Grand potential of free fermions on the dice lattice at T = 1/4

The infinite dice lattice has sites A, B and C in each cell (r₁,r₂). The bonds are A–B, A–B(−1,0), A–B(0,−1), B–C, B–C(−1,0), B–C(0,−1) and their translates, where a bare letter means cell 0. Spinless fermions hop with the one-particle matrix h, whose elements are −1 on every bond, with site energies 1 measured from the chemical potential. With Boltzmann's constant 1, bound W = 1/2 − T ln 2 − Ω, where Ω is the grand potential per site.

Bounds are rounded outwards (lower ones down, upper ones up), and the gaps between them come from the printed numbers.

Over h's eigenvalues ε, Ω = ⟨ε⟩/2 − T⟨ln 2cosh(ε/2T)⟩. So W is the mean of g(x) = (1/4) ln cosh(2√x) over the spectrum of x = h². As a sum of T ln(1 + x/ν²) over Matsubara frequencies ν, g has derivatives of alternating sign. The absolute entries of h map the site weights (2, 3, 2) to (11, 15, 11), at most 11/2 times as much, so x ≤ 121/4.

Summing the squares in a row of hᵏ gives the diagonal of h²ᵏ.
At A and C, h²: 4×1² = 4; h⁴: 4² + 6×2² + 9×1² = 49; h⁶: 3×13² + 10² + 3×6² + 3×4² + 9×3² + 6×2² = 868; h⁸: 49² + 3×44² + 3×36² + 6×22² + 3×20² + 3×16² + 6×8² + 6×6² + 6×4² + 12×2² = 17713.
At B, h²: 7×1² = 7; h⁴: 7² + 12×2² = 97; h⁶: 19² + 6×13² + 6×6² + 6×4² + 12×2² = 1735; h⁸: 97² + 12×44² + 6×16² + 18×8² + 6×4² = 35425.

For k = 0, 1, …, the moments mₖ = ⟨xᵏ⟩ begin 1, 5, 65, 1157, 23617, 518725, 11904257, 281193029. The means of (121/4 − x)xᵏ begin 101/4, 345/4, 3237/4, 45529/4, 782757/4, 15148697/4.

A Gauss, Radau or Lobatto rule replaces the spectrum by a few weighted nodes with the same moments up to order K, fixing none, one or both ends of x's range as nodes. The others are the roots of a polynomial that is orthogonal under the weight which vanishes at those ends. The rule integrates a Hermite interpolant of g, whose remainder has one sign, so rules with a node at 0 give lower bounds and the others upper bounds.
K = 1: Lobatto gives (101/121) g(0) + (20/121) g(121/4), so W ≥ 0.425.
   Gauss gives g(5), so W ≤ 0.945.
K = 2: Radau gives (8/13) g(0) + (5/13) g(13), so W ≥ 0.626.
   Radau gives 0.9410 g(345/101) + 0.05904 g(121/4) ≈ 0.707 + 0.152, so W ≤ 0.859.
K = 3: Lobatto gives 0.5308 g(0) + 0.4405 g(1079/115) + 0.02865 g(121/4) ≈ 0 + 0.598 + 0.074, so W ≥ 0.672.
   Gauss, from the roots of 5x² − 104x + 195, gives 0.8247 g((52 − √1729)/5) + 0.1753 g((52 + √1729)/5) ≈ 0.453 + 0.349, so W ≤ 0.802.
K = 4: Radau, from the roots of 195x² − 5360x + 24557, gives 0.4248 g(0) + 0.4707 g(5.809) + 0.1045 g(21.68) ≈ 0 + 0.4857 + 0.2252, so W ≥ 0.710.
   Radau, from the roots of 25989x² − 435208x + 653667, gives 0.7683 g(1.668) + 0.2169 g(15.08) + 0.01481 g(121/4) ≈ 0.364 + 0.384 + 0.038, so W ≤ 0.786.
K = 5: Lobatto, from the roots of 653667x² − 15334224x + 57611821, gives 0.3793 g(0) + 0.47915 g(4.6979) + 0.1333 g(18.76) + 0.008205 g(121/4) ≈ 0 + 0.43626 + 0.26558 + 0.02114, so W ≥ 0.722.
   Gauss, from the roots of 163x³ − 5673x² + 45333x − 46511, gives 0.6776 g(1.200) + 0.25344 g(10.130) + 0.06899 g(23.47) ≈ 0.2558 + 0.3594 + 0.1552, so W ≤ 0.771.
K = 6: Radau, from the roots of 46511x³ − 1889481x² + 20377001x − 47365167, gives 0.3058 g(0) + 0.4734 g(3.198) + 0.1677 g(13.08) + 0.05309 g(24.35) ≈ 0 + 0.341 + 0.274 + 0.122, so W ≥ 0.737.
   Radau, from the roots of 8263771x³ − 258744321x² + 1814917021x − 1632002327, gives 0.64129 g(1.0516) + 0.26805 g(8.719) + 0.086567 g(21.54) + 0.0040970 g(121/4) ≈ 0.2203 + 0.3493 + 0.1859 + 0.0106, so W ≤ 0.767.

Gaps are relative to the last row's midpoint, W ≈ 0.756, and some odd K are skipped.
K | W ≥ | W ≤ | gap/W
6 | 0.737 | 0.767 | 4.0%
7 | 0.742 | 0.762 | 2.6%
8 | 0.749 | 0.761 | 1.6%
10 | 0.7541 | 0.7589 | 0.63%
12 | 0.7556 | 0.7579 | 0.30%
14 | 0.7561 | 0.7572 | 0.15%
16 | 0.75630 | 0.75681 | 0.067%
18 | 0.75638 | 0.75663 | 0.033%
20 | 0.75643 | 0.75656 | 0.017%
These rules and 20 exact moments took 0.2 s. The high-temperature series begins 5/2 − 65/3 + 18512/45 − 3211912/315 ≈ −9804, with growing terms. Over a range of T, K = 8 gives:
T | W ≥ | W ≤
1 | 0.454484 | 0.454499
1/2 | 0.6263 | 0.6276
1/4 | 0.749 | 0.761
1/8 | 0.818 | 0.844
1/16 | 0.852 | 0.888

The derivatives of ½√x tanh(√x/2T) and of √x alternate too. At K = 20, the first gives the energy −0.40565 ≤ ⟨H − μN⟩ ≤ −0.40489 per site, hence for the entropy s = (⟨H − μN⟩ − Ω)/T, 0.0962 ≤ s ≤ 0.0999. The second gives −0.4217 ≤ Ω ≤ −0.4150 at T = 0.